Model of an ion on its first red and second blue sidebands with a Kerr term: lowest level of a sector

A doublet (σz = ±1, σ₊ = σ₋† = |↑⟩⟨↓|) couples to an untruncated oscillator a. In units of a's quantum,
H = a†a + 2.5σz + 0.1a†²a² + 0.8(aσ₊ + a†σ₋) + 0.6(a†²σ₊ + a²σ₋).
Enclose the lowest energy E among the states that H connects to |0,↓⟩ (no quanta).

Bounds are rounded outwards (lower ones down, upper ones up). Gaps, misses and percentage errors come from the printed numbers.

aσ₊ annihilates |0,↓⟩, and a†²σ₊ and a†σ₋ alternately generate |0,↓⟩, |2,↑⟩, |3,↓⟩, |5,↑⟩, |6,↓⟩, …. In this chain d(n) = ⟨n|H|n⟩ and β(n) = ⟨n−1|H|n⟩², counting sites from 0.
|3j,↓⟩: d(2j) = 3j − 2.5 + 0.1(3j)(3j−1) = 0.9j² + 2.7j − 2.5, β(2j) = 0.64(3j).
|3j+2,↑⟩: d(2j+1) = (3j+2) + 2.5 + 0.1(3j+2)(3j+1) = 0.9j² + 3.9j + 4.7, β(2j+1) = 0.36(3j+2)(3j+1).
Thus d = −2.5, 4.7, 1.1, 9.5, 6.5, 16.1, 13.7, 24.5, … and β = 0, 0.72, 1.92, 7.2, 3.84, 20.16, 5.76, 39.6, ….

For any weight q > 0, a link can lower the energy by at most qψ(n)² + (β/q)ψ(n−1)², by a completed square. So H ≥ diag R, with R(n) = d(n) − q(n) − β(n+1)/q(n+1) and q(0) = 0. The weights q(2j) = 3j and q(2j+1) = 2(3j+2) give
R(2j) = 0.9j² + 2.7j − 2.5 − 3j − 0.18(3j+1) = 0.9j² − 0.84j − 2.68,
R(2j+1) = 0.9j² + 3.9j + 4.7 − 2(3j+2) − 0.64 = 0.9j² − 2.1j + 0.06.
So R = −2.68, 0.06, −2.62, −1.14, −0.76, … and E ≥ R(0) = −2.68.

Now keep sites 0 to 3 exact. For the tail, q(2j) = 0.8(3j) and q(2j+1) = 2(3j+2) give
R(2j) = 0.9j² + 2.7j − 2.5 − 0.8(3j) − 0.18(3j+1) = 0.9j² − 0.24j − 2.68,
R(2j+1) = 0.9j² + 3.9j + 4.7 − 2(3j+2) − 0.8 = 0.9j² − 2.1j − 0.1.
Beyond site 3, R(n) ≥ R(5) = −0.7 ≥ x = −2.6079, so there the pivots of H − x, eliminated inwards by p(n) = d(n) − x − β(n+1)/p(n+1), are at least q(n). From q(4) = 4.8, rounding down:
p(3): 12.1079 − 3.84/4.8 → 11.3079
p(2): 3.7079 − 7.2/11.3079 → 3.0711
p(1): 7.3079 − 1.92/3.0711 → 6.6827
p(0): 0.1079 − 0.72/6.6827 → 0.0001
All are positive, so E ≥ −2.6079. The state ψ = (500, −63, 28, −6) has Σψ² = 254789 and Σdψ² = −625000 + 18654.3 + 862.4 + 342 = −605141.3, and the links subtract 2(31500√0.72 + 1764√1.92 + 168√7.2) ≥ 59247, so ⟨H⟩ ≤ (−605141.3 − 59247)/254789 ≤ −2.6076.

The coupling lowers the level by S = d(0) − E ≈ 0.108. Each row is a separate certificate, whose pivots keep more digits than the worked ones.
last site kept | lower (pivots) | upper (chain cut there) | gap/S | time
1 | −2.611 | −2.598 | 0.12 | 3 ms
2 | −2.6081 | −2.6060 | 0.019 | 4 ms
3 | −2.60775 | −2.60760 | 0.0014 | 4 ms
4 | −2.607689 | −2.607677 | 1.1e-4 | 3 ms
5 | −2.60768755 | −2.60768705 | 4.6e-6 | 3 ms
6 | −2.607687293 | −2.607687265 | 2.6e-7 | 5 ms

The bound −2.68 misses by 67% of S, of which 61% is ⟨R⟩ − R(0) and 39% the dropped squares. Uncertified, ⟨a†a⟩ ≈ 0.0420 and ⟨σz⟩ ≈ −0.968.

Second-order perturbation theory about site 0 gives −2.5 − 0.72/7.2 ≈ −2.60000, which is too high by 7.1% of S. Fourth order adds (0.72/7.2²)(0.72/7.2 − 1.92/3.6) ≈ −0.00602, and the sum, −2.60602, is too high by 1.5% of S.

With the couplings scaled by λ, new round weights, and the miss and S taken from each row's upper bound:
λ | bound from the least R | E | its miss/S
0.25 | −2.51125 | [−2.50628, −2.50627] | 79%
0.5 | −2.5450 | [−2.5254, −2.5253] | 78%
1.5 | −2.905 | [−2.785, −2.784] | 43%
2 | −4.000 | [−3.384, −3.383] | 70%
3 | −9.34 | [−7.77, −7.76] | 30%